A wire network of eight cells at flux 2/5 per square

· 1 2 ·
3 3 3 ·
4 3 5 6
7 · 8 ·

Equal digits mark the unit squares of one cell, and thin wires follow the cells' outlines. With f = 2/5 flux quanta per square, bound the lowest eigenvalue λ of (−i d/ds − a)², where a is the vector potential along a wire and junctions are Kirchhoff. In a superconductor, λ sets the Little–Parks shift of Tc.

Bounds are rounded outwards (lower ones down, upper ones up). Percentages come from the printed bounds.

From the picture's lower left corner, the junctions are at A(2, 4), B(1, 3), C(2, 3), D(3, 3), E(0, 2), F(3, 2), G(0, 1), H(1, 1), I(2, 1), J(3, 1). A ring of length P whose flux is δ from an integer costs at least (2πδ/P)². Share out each wire's kinetic energy among rings:

cells enclosed | wires | P | flux | level | share | share×level ≥
1 | AB AC BC | 4 | 2/5 | π²/25 | 1/4 | 0.0986
2 | AC AD CD | 4 | 2/5 | π²/25 | 1/4 | 0.0986
3 | BC BE CD DF EH FI HI | 10 | 8/5 | 4π²/625 | 1/2 | 0.0315
4 | EG EH GH | 4 | 2/5 | π²/25 | 1/4 | 0.0986
5 | FI FJ IJ | 4 | 2/5 | π²/25 | 1/4 | 0.0986
6 | FJ FJ′ | 4 | 2/5 | π²/25 | 1/4 | 0.0986
7 | GH GH′ | 4 | 2/5 | π²/25 | 1/4 | 0.0986
8 | IJ IJ′ | 4 | 2/5 | π²/25 | 1/4 | 0.0986
1, 2, 3 | AB AD BE DF EH FI HI | 12 | 12/5 | π²/225 | 1/4 | 0.0109
3, 4, 5 | BC BE CD DF EG FJ GH HI IJ | 10 | 12/5 | 4π²/625 | 1/4 | 0.0157

No wire's shares may exceed 1 in all, and each wire collects share×level from every ring through it. The phase θ is for later.

wire | cells beside it | ℓ | θ = 2πf∫x dy | share used | cost per probability
AB | 1 | 2 | −4π/5 | 1/2 | 0.0986 + 0.0109 = 0.1095
AC | 1, 2 | 1 | −8π/5 | 1/2 | 0.0986 + 0.0986 = 0.1972
AD | 2 | 2 | −12π/5 | 1/2 | 0.0986 + 0.0109 = 0.1095
BC | 1, 3 | 1 | 0 | 1 | 0.0986 + 0.0315 + 0.0157 = 0.1458
BE | 3 | 2 | 0 | 1 | 0.0315 + 0.0109 + 0.0157 = 0.0581
CD | 2, 3 | 1 | 0 | 1 | 0.0986 + 0.0315 + 0.0157 = 0.1458
DF | 3 | 1 | −12π/5 | 1 | 0.0315 + 0.0109 + 0.0157 = 0.0581
EG | 4 | 1 | 0 | 1/2 | 0.0986 + 0.0157 = 0.1143
EH | 3, 4 | 2 | −4π/5 | 1 | 0.0315 + 0.0986 + 0.0109 = 0.1410
FI | 3, 5 | 2 | −8π/5 | 1 | 0.0315 + 0.0986 + 0.0109 = 0.1410
FJ | 5, 6 | 1 | −12π/5 | 3/4 | 0.0986 + 0.0986 + 0.0157 = 0.2129
FJ′ | 6 | 3 | −16π/5 | 1/4 | 0.0986
GH | 4, 7 | 1 | 0 | 3/4 | 0.0986 + 0.0986 + 0.0157 = 0.2129
GH′ | 7 | 3 | 4π/5 | 1/4 | 0.0986
HI | 3 | 1 | 0 | 1 | 0.0315 + 0.0109 + 0.0157 = 0.0581
IJ | 5, 8 | 1 | 0 | 3/4 | 0.0986 + 0.0986 + 0.0157 = 0.2129
IJ′ | 8 | 3 | 4π/5 | 1/4 | 0.0986

The cheapest wire bounds the whole, so λ ≥ 0.0581, set by BE, DF and HI. From above, London's trial state has constant modulus. If its phase winds (0, 1, 1, 1, 1, 0, 0, 0) times around the cells, its loop currents 2πj obey Kirchhoff's equations, with lengths as resistances and winding − flux as the source:

4j₁ − j₂ − j₃ = −2/5
−j₁ + 4j₂ − j₃ = 1 − 2/5
−j₁ − j₂ + 10j₃ − 2j₄ − 2j₅ = 1 − 8/5
−2j₃ + 4j₄ − j₇ = 1 − 2/5
−2j₃ + 4j₅ − j₆ − j₈ = 1 − 2/5
−j₅ + 4j₆ = −2/5
−j₄ + 4j₇ = −2/5
−j₅ + 4j₈ = −2/5

Thus j ≈ (−0.06845, 0.13155, −0.00535, 0.13048, 0.11123, −0.07219, −0.06738, −0.07219), and Σj×(right side) ≈ 0.3393. Times 4π², over the total length 28, this gives λ ≤ 0.4784. The windings (0, 0, 2, 0, 1, 0, 0, 0) give the next-lowest value, 0.4799.

Solving on each wire gives an exact count. The levels below k² number Σ⌊kℓ/π⌋ plus the negative pivots of the Hermitian matrix with diagonal Σ cot kℓ and off-diagonals −Σexp(iθ)/sin kℓ.

Here every kℓ is below π, so only the pivots count.

k | pivots, A to J | count
0.5945 | 2.28, 1.77, 2.22, 2.18, 1.31, 1.60, 0.169, 1.10, 0.840, 0.0064 | 0
0.5946 | 2.28, 1.77, 2.21, 2.18, 1.30, 1.59, 0.166, 1.07, 0.818, −0.110 | 1

The count gives 0.35343 ≤ λ ≤ 0.35355. The rings reach 16% of that upper bound, and London's exceeds it by 35%.

The three methods at this and other fields:

flux f | rings' bound, best shares | λ | London's bound | windings
1/20 | 0.0153 | 0.0272 to 0.0273 | 0.0277 | (0, 0, 0, 0, 0, 0, 0, 0)
1/10 | 0.0358 | 0.0614 to 0.0615 | 0.0637 | (0, 0, 1, 0, 0, 0, 0, 0)
1/5 | 0.0438 | 0.145 to 0.146 | 0.151 | (0, 0, 1, 0, 0, 0, 0, 0)
3/10 | 0.0818 | 0.286 to 0.287 | 0.319 | (0, 0, 2, 0, 0, 0, 0, 0)
2/5 | 0.0605 | 0.35343 to 0.35355 | 0.479 | (0, 1, 1, 1, 1, 0, 0, 0)
1/2 | 0.0945 | 0.331 to 0.332 | 0.485 | (0, 1, 2, 0, 1, 0, 1, 0)